Closed-walk bounds for the Γ-matrix Kitaev model on the pendant-spin NbO net, K = (3, 2)

Spins 3/2, each with five anticommuting Hermitian matrices Γ that square to 1, sit on the infinite NbO net with one extra site hanging from every site. Its 3D cell has six sites (A1 to A3, B1 to B3), and A2(−1,−1,0) is A2 shifted by (−1,−1,0) cells. Each cell's nine bonds form two symmetry classes:
class 1, K₁ = 3: A1–A2, A1–A2(−1,−1,0), A1–A3(−1,0,0), A1–A3(0,0,1), A2–A3, A2–A3(0,1,1) (making a connected net)
class 2, K₂ = 2: A1–B1, A2–B2, A3–B3 (to the pendant sites, making dimers)
A site uses a different Γ for each of its bonds in H = Σ K ΓᵢΓⱼ. Bound the ground-state energy per site, e, without assuming a flux sector.

Bounds are rounded outwards (lower ones down, upper ones up). Gaps come from the printed bounds.

Kitaev's mapping turns H into free Majorana fermions with conserved bond signs uᵢⱼ = −uⱼᵢ = ±1. For the best signs, e = −⟨|ε|⟩/2, averaged over the eigenvalues ε of Mᵢⱼ = iKuᵢⱼ. Row sums show |ε| ≤ 14. The moments μₙ = ⟨εⁿ⟩ count closed walks, and odd loops cancel against their reverses. Let w₁, w₂, w₃, w₄, w₅, w₆ be the mean product of iu around these loops, from −1 (π flux) to 1:
w₁: A1–A2–A3–A1(1,0,0)–A2(0,−1,0)–A3(0,0,1), four hexagons a cell
w₂: A1–A2–A1(1,1,0)–A3(0,1,0)–A2(0,1,0)–A1(0,1,0)–A2(−1,0,0)–A3(−1,0,0), twelve octagons a cell
w₃: A1–A2–A3(0,1,1)–A2(0,1,1)–A1(0,1,1)–A2(−1,0,1)–A3(−1,0,1)–A2(−1,−1,0), three octagons a cell
w₄: A1–A2–A1(1,1,0)–A3(0,1,0)–A1(0,1,−1)–A2(−1,0,−1)–A3(−1,1,0)–A1(0,1,0)–A2(−1,0,0)–A3(−1,0,0), 24 decagons a cell
w₅: A1–A2–A1(1,1,0)–A2(1,1,0)–A3(1,1,0)–A1(2,1,0)–A2(1,0,0)–A1(1,0,0)–A2(0,−1,0)–A3(0,0,1), twelve decagons a cell
w₆: A1–A3(−1,0,0)–A2(−1,0,0)–A1(0,1,0)–A3(0,1,1)–A2–A3–A1(1,0,0)–A2(0,−1,0)–A3(0,0,1), twelve decagons a cell
With ΣK² = 40 at A1 and 4 at B1,
  μ₂ = 22
  μ₄ = 1438
  μ₆ = 114436 + 5832w₁
  μ₈ = 9950422 + 1446336w₁ + 209952w₂ + 52488w₃
  μ₁₀ = 912087772 + 244973160w₁ + 65085120w₂ + 16271280w₃ + 4723920w₄ + 2361960w₅ + 2361960w₆

Cauchy–Schwarz gives e ≥ −√μ₂/2 ≥ −2.3453. An even polynomial that touches t = |ε| from above at 3 and 9 uses more:
  124659 + 19035t² − 207t⁴ + t⁶ − 93312t = (t − 3)²(t − 9)²(171 + 24t + t²) ≥ 0.
Averaging gives 93312⟨|ε|⟩ ≤ 360199 + 5832w₁, which is at most 366031, at w₁ = 1. So e ≥ −366031/186624 > −1.9614.

For a trial sector, take u = 1 along each bond as listed, but −1 on A1–A2(−1,−1,0), repeated in every cell. Then w₁ = 1, w₂ = 1, w₃ = 1, w₄ = 1, w₅ = 1 and w₆ = 1, and this sector has μ₄ = 1438 and μ₆ = 120268. Hölder's inequality gives e ≤ −√(μ₂³/μ₄)/2 ≤ −1.3605, and polynomials under |ε| of degree 8, 12 and 32 give −1.5074, −1.5654 and −1.6701. An uncertified band sum is −1.7241.

Any even polynomial above |ε| on [0, 14] bounds e from below once every loop is given its worst flux. A linear program picks one of each degree, and Sturm's theorem checks it. The last two columns describe the uncertified optimum, and like the gap they use the loop relations.
degree | loop types | e ≥ | with loop relations | relative gap to −1.6701 | touches at t | w₁, w₂, w₃, w₄
2 | 0 | −2.3453 | −2.3453 | 40% | 4.7 | –
4 | 0 | −2.1839 | −2.1839 | 31% | 4.1, 14.0 | –
6 | 1 | −1.9551 | −1.9551 | 17% | 2.7, 9.3 | 1
8 | 3 | −1.9288 | −1.9081 | 14% | 2.3, 8.7, 14.0 | 1, 1, 1
10 | 6 | −1.8541 | −1.8352 | 9.9% | 1.8, 7.2, 10.4 | 0.55, 0.09, 0.09, 0.55
12 | 21 | −1.8488 | −1.8205 | 9.0% | 1.6, 6.8, 10.1, 14.0 | 0.5, 0, 0, 0.5
14 | 73 | −1.8366 | −1.7999 | 7.8% | 1.5, 6.3, 9.0, 10.5 | 0.16, 0.09, 0.09, 0.16
Two loops of type 1 merge into one of type 2, whose sign is their product. That relation requires 2w₁ − w₂ ≤ 1. Without the relations, the optimum at degree 8 has w₁ = 1 and w₂ = −1, which makes the left side 3.

The best lower bound is the table's entry for degree 14 with loop relations, from a separate polynomial that isn't printed. So −1.7999 ≤ e ≤ −1.6701. The 0.1298 between the bounds is too wide for this energy argument to fix the sign of w₁, w₂ or w₃. Only w₁, w₂ and w₃ were tested in this way.